Building the Kantorovich potential of three electrons on 6 sites of a square lattice

A finite lattice model has three electrons, at most one per site. The sites are A (0,0), B (1,0), C (0,1), D (1,1), E (0,2), F (1,2):

  A B
  C D
  E F

The Coulomb pair energy 100/r is rounded to w = 100, 71, 50, 45 at squared distances r² = 1, 2, 4, 5. The mean occupations are ρ = A 0.3, B 0.2, C 0.9, D 0.4, E 0.9, F 0.3. A plan is a mixture of configurations (lists of occupied sites) with these means, and V is the least mean repulsion of any plan. No quantum state with these occupations has less.

The pair energies are
    B   C   D   E   F
A 100 100  71  50  45
B      71 100  45  50
C         100 100  71
D              71 100
E                 100

Given any potential u on the sites, call a configuration's repulsion minus its sum of u its net energy. If c is the lowest of the 20 net energies, averaging gives V ≥ c + Σ u_i ρ_i. Start from the Hartree potential Σ_{j≠i} w_ij ρ_j, rounded: u = A 197, B 189, C 196, D 225, E 172, F 217. The lowest is ADF, with c = 216 − 197 − 225 − 217 = −423, so V ≥ −423 + 583.2 = 160.2.

If every lowest configuration has at most k electrons in a set S, but ρ(S) > k, raising u on S by δ gains δ(ρ(S) − k), until a fuller configuration ties. Each step scans many sets for an S with a large gain. It lists the configurations that are lowest, then one that ties with them soonest and its present net energy.
1. S = CDEF has ρ = 2.5 but gets 2 from ADF. CDF has 3 there, at 271 − 196 − 225 − 217 = −367, so δ = 56. Now u = (197, 189, 252, 281, 228, 273), c = −535, V ≥ 188.2.
2. S = CE has ρ = 1.8 but gets at most 1 from ADF, CDF. CDE has 2 there, at 271 − 252 − 281 − 228 = −490, so δ = 45. Now u = (197, 189, 297, 281, 273, 273), c = −580, V ≥ 224.2.
3. S = ABCE has ρ = 2.3 but gets at most 2 from CDE, CDF. BCE has 3 there, at 216 − 189 − 297 − 273 = −543, so δ = 37. Now u = (234, 226, 334, 281, 310, 273), c = −654, V ≥ 235.3.
4. S = A has ρ = 0.3 but gets none from BCE, CDE. ADE has 1 there, at 192 − 234 − 281 − 310 = −633, so δ = 21. Now u = (255, 226, 334, 281, 310, 273), c = −654, V ≥ 241.6.
5. S = F has ρ = 0.3 but gets none from ADE, BCE, CDE. ACF has 1 there, at 216 − 255 − 334 − 273 = −646, so δ = 8. Now u = (255, 226, 334, 281, 310, 281), c = −654, V ≥ 244.
6. S = ACE has ρ = 2.1 but gets 2 from ACF, ADE, BCE, CDE, CEF. ACE has 3 there, at 250 − 255 − 334 − 310 = −649, so δ = 5. Now u = (260, 226, 339, 281, 315, 281), c = −664, V ≥ 244.5.

The lowest configurations can now be mixed into ρ, and such a plan attains the bound:
probability | configuration | repulsion | sum of u
0.3 | CDE | 100 + 100 + 71 = 271 | 935
0.2 | BCE | 71 + 45 + 100 = 216 | 880
0.2 | CEF | 100 + 71 + 100 = 271 | 935
0.1 | ACE | 100 + 50 + 100 = 250 | 914
0.1 | ACF | 100 + 45 + 71 = 216 | 880
0.1 | ADE | 71 + 50 + 71 = 192 | 856
Hence V = 0.3·271 + 0.2·216 + 0.2·271 + 0.1·250 + 0.1·216 + 0.1·192 = 244.5, which is 47.18 below the mean field, Σ_{i<j} w_ij ρ_i ρ_j = 291.68. Relative to that 47.18, the gap was 179% initially, 119% after step 1, 19% after step 3 and 1.1% after step 5.

Other starting points would have given:
trial potential | u, rounded | lowest | V ≥ | gap
zero | 0, 0, 0, 0, 0, 0 | ADE, BCF | 192 | 111%
the Fermi–Amaldi potential, 2/3 of Σ_{j≠i} w_ij ρ_j | 131, 126, 130, 150, 115, 145 | ADF | 178.5 | 140%
the potential of ρ less the one unit of charge nearest the site (its own first) | 127, 112, 186, 165, 162, 147 | ADE | 221.8 | 48%